Whole electrons as constraints: the nitrosomethyl anion (H₂CNO⁻) as the N–O bond stretches, (8e, 7o)

The model geometry is planar Cs, with these bond lengths in Å: C–N 1.31; N–O 1.28; C–H1 1.09; C–H2 1.10. Angles: O–N–C 119°, H1–C–N 119°, H2–C–N 122°. Dihedral: H1–C–N–O 180°. From there N–O is set to r = 1.28, 2.6, 3.2 and 4.1 Å, the pieces moving rigidly. At each point H is the Coulomb Hamiltonian of 8 electrons in the 7 active orbitals of a ¹A′ CASSCF/cc-pVDZ solution, with 8 inner orbitals (8 a′) kept full. This finite model is defined by its integrals in double precision, and its lower bounds say nothing about the continuum.

The active orbitals are rotated to diagonalize their Löwdin population on one side of the bond, A (C, N, H1 and H2), assigned to A if that exceeds ½, and made natural within each side. At 4.1 Å, A has orbitals 1, 2, 3, 4 and 5 of these (Cs labels):
1 (a′): σ(C–N); N 2p 54%, C 2p 31%
2 (a″): π(C–N); N 2p 52%, C 2p 48%
3 (a′): N 2p
4 (a″): π*(C–N); C 2p 52%, N 2p 48%
5 (a′): σ*(C–N); C 2p 30%, N 2p 29%, C 2s 23%
6 (a″): O 2pπ
7 (a′): O 2p

E(r) is H's lowest singlet eigenvalue, in millihartree (mEh) from −168.346 hartree, and the stretching energy is E(4.1 Å) − E(1.28 Å). Do the density-matrix lower bounds share out fractions of an electron, and what does it buy to forbid that?

Energy bounds are rounded outwards (lower ones down, upper ones up). The gaps and percentages that follow come from the printed numbers.

⟨H⟩ is linear in the one- and two-electron density matrices (the moments), so its minimum under conditions that every state obeys is a lower bound, here certified in interval arithmetic. The minimizing moments are called the optimum. With annihilators a, occupations n = a†a and their total N, ⟨B†B⟩ ≥ 0 for any linear combination B of monomials aa (D), a†a† (Q) or a†a (G). For aaa (T1) or a†aa (T2), the three-electron terms cancel in ⟨B†B + BB†⟩ ≥ 0. The moments are spin-invariant, and obey the sum rules ⟨X(N − 8)⟩ = ⟨XS_z⟩ = 0 for X = 1 or a†a.

A count K, meaning a sum of occupations with integer coefficients, has integer eigenvalues, so ⟨(K − j)(K − j − 1)⟩ ≥ 0 for every whole j. This cut is linear in the moments. It says that if ⟨K⟩ has the fractional part f, then K's variance is at least f(1 − f), where G only asks for 0.

Full CI gives a numerically exact trial state Ψ, and a stretching energy of 134.926 mEh. Each lower bound below is followed by its gap to the trial energy, as a share of that. N_A counts the active electrons on A, and is listed by its mean and variance (rounded and uncertified). A ! marks a variance that no state could have.
r | E ≤ | N_A in Ψ | E ≥ by DQG | its N_A | E ≥ by DQG+T1+T2 | its N_A
1.28 Å | 0.353 | 5.310, 0.527 | −8.27 (6.4%) | 5.316, 0.511 | −0.243 (0.44%) | 5.311, 0.523
2.6 Å | 125.34 | 5.064, 0.070 | 104.4 (16%) | 5.205, 0.049 ! | 122.73 (1.9%) | 5.094, 0.064 !
3.2 Å | 134.002 | 5.007, 0.007 | 106.5 (20%) | 5.203, 0.005 ! | 129.00 (3.7%) | 5.107, 0.009 !
4.1 Å | 135.279 | 5.000, 0.000 | 101.9 (25%) | 5.226, 0.001 ! | 126.50 (6.5%) | 5.156, 0.003 !
So at 4.1 Å, DQG and DQG+T1+T2 share the charge between the sides as no state or mixture of states could.

At 4.1 Å, Ψ has the leading weights |2210021⟩ 0.933, |2012021⟩ 0.038, |1111121⟩ 0.012, |2111021⟩ 0.011 (digits are occupations), and the mean occupations 1.98, 1.90, 1.00, 0.10, 0.02, 2.00, 1.00. The DQG optimum has 1.97, 1.89, 1.10, 0.24, 0.03, 1.42, 1.35. A search over coefficients 0 and ±1 now adds, at first one at a time, cuts that are violated by over 0.001 (n with no arrow counts both spins). Each line describes the optimum under the cuts above it, only the first few are shown, and a sum marked ≈ was taken before rounding. From DQG, each line's cut is the best of up to six tried, except an opening one for N_A.

From DQG, where E ≥ 101.9:
K = N_A = n₁ + n₂ + n₃ + n₄ + n₅ has the mean 1.971 + 1.886 + 1.098 + 0.243 + 0.027 ≈ 5.226 and, from its terms' variances and covariances, the variance 0.042 + 0.200 + 0.089 + 0.269 + 0.046 + 2(0.023 + 0.005 − 0.022 − 0.044 + 0.002 − 0.193 − 0.022 − 0.086 − 0.002 + 0.018) ≈ 0.001, below 0.226×0.774 = 0.175 (in Ψ, 5.000 and 0.000). Imposing ⟨(K − 5)(K − 6)⟩ ≥ 0 gives E ≥ 126.77, with 75% of the gap closed.
K = n₁↑ + n₂↑ + n₅↑ − n₃ has the mean 0.9425 and the variance 0.0475, below 0.9425×0.0575 = 0.0542 (in Ψ, 0.9504 and 0.0480). Imposing ⟨K(K − 1)⟩ ≥ 0 gains next to nothing.
K = n₁ + n₅↑ + n₆ + n₇ − n₂ − n₄ has the mean 2.9859 and the variance 0.0099, below 0.9859×0.0141 = 0.0139 (in Ψ, 2.9886 and 0.0155). Imposing ⟨(K − 2)(K − 3)⟩ ≥ 0 gains next to nothing.
K = n₁↑ + n₂↑ + n₅↑ has the mean 1.9429 and the variance 0.0524, below 0.9429×0.0571 = 0.0538 (in Ψ, 1.9506 and 0.0478). Imposing ⟨(K − 1)(K − 2)⟩ ≥ 0 gives E ≥ 126.94, with 75% of the gap closed so far.
K = n₁↑ + n₅↑ − n₂↓ has the mean 0.0564 and the variance 0.0492, below 0.0564×0.9436 = 0.0532 (in Ψ, 0.0496 and 0.0487). Imposing ⟨K(K − 1)⟩ ≥ 0 gives E ≥ 127.27, with 76% of the gap closed so far.

From DQG+T1+T2, where E ≥ 126.50:
K = N_A = n₁ + n₂ + n₃ + n₄ + n₅ has the mean 5.156 and the variance 0.003, below 0.156×0.844 = 0.132 (in Ψ, 5.000 and 0.000). Imposing ⟨(K − 5)(K − 6)⟩ ≥ 0 gives E ≥ 135.014, with 97% of the gap closed.

At 2.6 Å, the orbitals are 1 [σ(C–N), a′], 2 [π(C–N), a″], 3 [N 2p, a′], 4 [π*(C–N), a″], 5 [σ*(C–N), a′], 6 [O 2pπ, a″] and 7 [O 2p, a′], with the first 5 on A. Ψ has the leading weights |2210021⟩ 0.864, |2220020⟩ 0.062, |2012021⟩ 0.035, |1111121⟩ 0.011, and the mean occupations 1.98, 1.90, 1.06, 0.10, 0.02, 2.00, 0.94. The DQG optimum has 1.97, 1.89, 1.12, 0.19, 0.03, 1.77, 1.03.

From DQG, where E ≥ 104.4:
K = N_A = n₁ + n₂ + n₃ + n₄ + n₅ has the mean 1.972 + 1.891 + 1.124 + 0.191 + 0.026 ≈ 5.205 and, from its terms' variances and covariances, the variance 0.043 + 0.193 + 0.112 + 0.242 + 0.042 + 2(0.021 + 0.001 − 0.020 − 0.042 + 0.006 − 0.189 − 0.021 − 0.065 − 0.002 + 0.020) ≈ 0.049, below 0.205×0.795 = 0.163 (in Ψ, 5.064 and 0.070). Imposing ⟨(K − 5)(K − 6)⟩ ≥ 0 gives E ≥ 113.07, with 41% of the gap closed.
K = n₂ + n₄ + n₅↑ has the mean 2.0328 and the variance 0.0231, below 0.0328×0.9672 = 0.0317 (in Ψ, 2.0136 and 0.0142). Imposing ⟨(K − 2)(K − 3)⟩ ≥ 0 gives E ≥ 113.16, with 42% of the gap closed so far.
K = n₁↑ + n₃↓ + n₅↑ + n₆↓ + n₇ has the mean 3.4783 and the variance 0.2409, below 0.4783×0.5217 = 0.2495 (in Ψ, 3.4695 and 0.2535). Imposing ⟨(K − 3)(K − 4)⟩ ≥ 0 gives E ≥ 113.25, with 42% of the gap closed so far.
K = n₁↑ + n₅↑ − n₄↓ has the mean 0.9360 and the variance 0.0564, below 0.9360×0.0640 = 0.0599 (in Ψ, 0.9504 and 0.0489). Imposing ⟨K(K − 1)⟩ ≥ 0 gives E ≥ 113.33, with 43% of the gap closed so far.

From DQG+T1+T2, where E ≥ 122.73:
K = N_A = n₁ + n₂ + n₃ + n₄ + n₅ has the mean 5.094 and the variance 0.064, below 0.094×0.906 = 0.085 (in Ψ, 5.064 and 0.070). Imposing ⟨(K − 5)(K − 6)⟩ ≥ 0 gives E ≥ 123.29, with 21% of the gap closed.

The lower bounds after up to 44 such cuts each (at most 12 a round), with the share of each gap that the cut for N_A alone closes, and that all of them close (– if the search found none violated by over 0.001 at the start, or there was no gap):
r | DQG and cuts | N_A alone | all cuts | DQG+T1+T2 and cuts | N_A alone | all cuts
1.28 Å | −7.51 (5.8%) | – | 8.8% | −0.243 (0.44%) | – | –
2.6 Å | 113.56 (8.7%) | 41% (E ≥ 113.07) | 44% | 123.29 (1.5%) | 21% (E ≥ 123.29) | 21%
3.2 Å | 125.38 (6.4%) | 67% (E ≥ 124.81) | 69% | 133.343 (0.49%) | 87% (E ≥ 133.343) | 87%
4.1 Å | 127.41 (5.8%) | 75% (E ≥ 126.77) | 76% | 135.014 (0.20%) | 97% (E ≥ 135.014) | 97%

At 4.1 Å, DQG with cuts (6.5 s, the whole search included) is tighter than DQG+T1+T2 without (1.8 s). In this orbital space the stretching energy is at least 101.9 − 0.353 = 101.547 mEh by DQG, and at least 135.014 − 0.353 = 134.661 by DQG+T1+T2 and cuts.